A one-dimensional cluster A₂BC with contact forces

The real line holds two bosons A of mass 1, one particle B of mass 3 and a fixed centre C. H = Σpᵢ²/2mᵢ + Σgᵢⱼδ(xᵢ − xⱼ) over six pairs (ħ = 1), where g(AA) = 0, g(AB) = −4, g(AC) = −2 and g(BC) = −3. Is A₂BC stable, and where is the bottom E of its spectrum?

Decimal bounds, including those on the margin of stability, are rounded outwards (lower ones down, upper ones up). Percentages come from the printed bounds.

A pair of reduced mass μ has the cusp exp(−κ|x|), with κ = −μg: κ(AA) = 0 × 1/2 = 0, κ(AB) = 4 × 3/4 = 3, κ(AC) = 2 × 1 = 2 and κ(BC) = 3 × 3 = 9. So AB is bound at −½ × 3 × 4 = −6, AC is bound at −½ × 2 × 2 = −2 and BC is bound at −½ × 9 × 3 = −27/2.

Share each particle's kinetic energy equally among its attractive pairs (two for A, three for B), which then have reduced masses μ(AB) = 18/11, μ(AC) = 2 and μ(BC) = 9. That gives E ≥ −Σμg²/2 = −1643/22 ≥ −74.6819.

Barta: E is at least the least Hψ/ψ of any positive ψ. The product ψ of the six cusps cancels every δ, and decays in each gap at the rate a = Σκ of the pairs spanning it. With vᵢ = −∂ᵢ ln ψ/mᵢ, the six orderings up to reflection have
ordering | a | v | Hψ/ψ = −Σ½mv² | probability
AABC | 5, 10, 13 | −5, −5, −1, 0 | −25/2 − 25/2 − 3/2 = −53/2 | 105/556
AACB | 5, 10, 15 | −5, −5, 0, 5 | −25/2 − 25/2 − 75/2 = −125/2 | 91/556
ABAC | 5, 14, 13 | −5, −3, 1, 0 | −25/2 − 27/2 − 1/2 = −53/2 | 75/556
ABCA | 5, 14, 5 | −5, −3, 0, 5 | −25/2 − 27/2 − 25/2 = −77/2 | 195/556
ACAB | 5, 14, 15 | −5, 0, −1, 5 | −25/2 − 1/2 − 75/2 = −101/2 | 65/556
BAAC | 15, 14, 13 | −5, 1, 1, 0 | −75/2 − 1/2 − 1/2 = −77/2 | 25/556
The least value, in AACB, proves E ≥ −125/2 = −62.5000. The probabilities go as 1/Πa, and averaging gives E ≤ −11105/278 ≤ −39.9460.

The v need not be a gradient. Squaring ∂ᵢ + mᵢvᵢ proves E ≥ −max Σ½mv² whenever the separation speeds of two neighbours, before and after their exchange, add up to at least −2g: 0 for AA, 8 for AB, 4 for AC and 6 for BC. The centre C keeps v = 0. The optimum rounds to this, with v reversed and negated in mirror images.
ordering | v | Σ½mv²
AABC | −5.86, −5.86, −2.18, 0 | 41.4682
AACB | −4.42, −4.42, 0, 3.82 | 41.425
ABAC | −6.38, −3.72, 0.6, 0 | 41.2898
ABCA | −5.89, −3, 0, 4.6 | 41.42605
ACAB | −4.09, 0, −0.42, 4.69 | 41.4464
BAAC | −5.25, 0.09, 0.09, 0 | 41.35185
In ABCA, for instance, AB has 2.89 + 5.11 = 8 with BACA, BC has 3 + 3 = 6 with ACBA and CA has 4.6 − 0.6 = 4 with ABAC. Hence E ≥ −41.4682.

For an upper bound, let the rate in a gap depend freely on the two groups that it separates: a = 5.1 for A–ABC, 14.1 for B–A₂C, 14.7 for C–A₂B, 10 for A₂–BC and 14.5 for AB–AC.
ordering | probability | v | Σ½mv² | contacts Σga
AABC | 0.1758 | −5.1, −4.9, −47/30, 0 | 28.69 | −40 − 44.1 = −84.1
AACB | 0.1833 | −5.1, −4.9, 0, 4.7 | 58.15 | −20 − 42.3 = −62.3
ABAC | 0.1212 | −5.1, −47/15, −0.2, 0 | 27.75 | −20.4 − 58 − 29.4 = −107.8
ABCA | 0.3494 | −5.1, −47/15, 0, 5.1 | 40.74 | −20.4 − 43.5 − 10.2 = −74.1
ACAB | 0.1264 | −5.1, 0, 0.4, 4.7 | 46.22 | −10.2 − 29 − 56.4 = −95.6
BAAC | 0.0439 | −4.7, −0.4, −0.2, 0 | 33.24 | −56.4 − 29.4 = −85.8
The unrounded entries give E ≤ −40.4119, and sums of 3, 8 and 24 such functions, with identical particles told apart and then symmetrized, give −40.5817, −40.8304 and −40.8995 (1.4 s).

Against E ≤ −40.8995, relative gaps are 83% for shared kinetic energy, 53% for Barta and 1.3% for the unrounded v, whose bound is −41.4190 (20 ms). Uncertified, the optimum's multipliers (and the trial state) give probability 0.351 (0.352) to ABCA, 0.227 (0.203) to AACB and 0.142 (0.160) to AABC, the trial state's three likeliest orderings, while ⟨δ⟩ is 2.44 (2.47) for AA, 4.34 (4.23) for AB, 4.22 (4.23) for AC and 10.42 (10.28) for BC.

The same bound on the fragments gives thresholds of at least −27.3384 for A + ABC, −27/2 for A₂ + BC, at least −12.1936 for C + A₂B, −8 for AB + AC and −4 for B + A₂C. So A₂BC is stable, by at least 13.5611, or about 33% of |E|.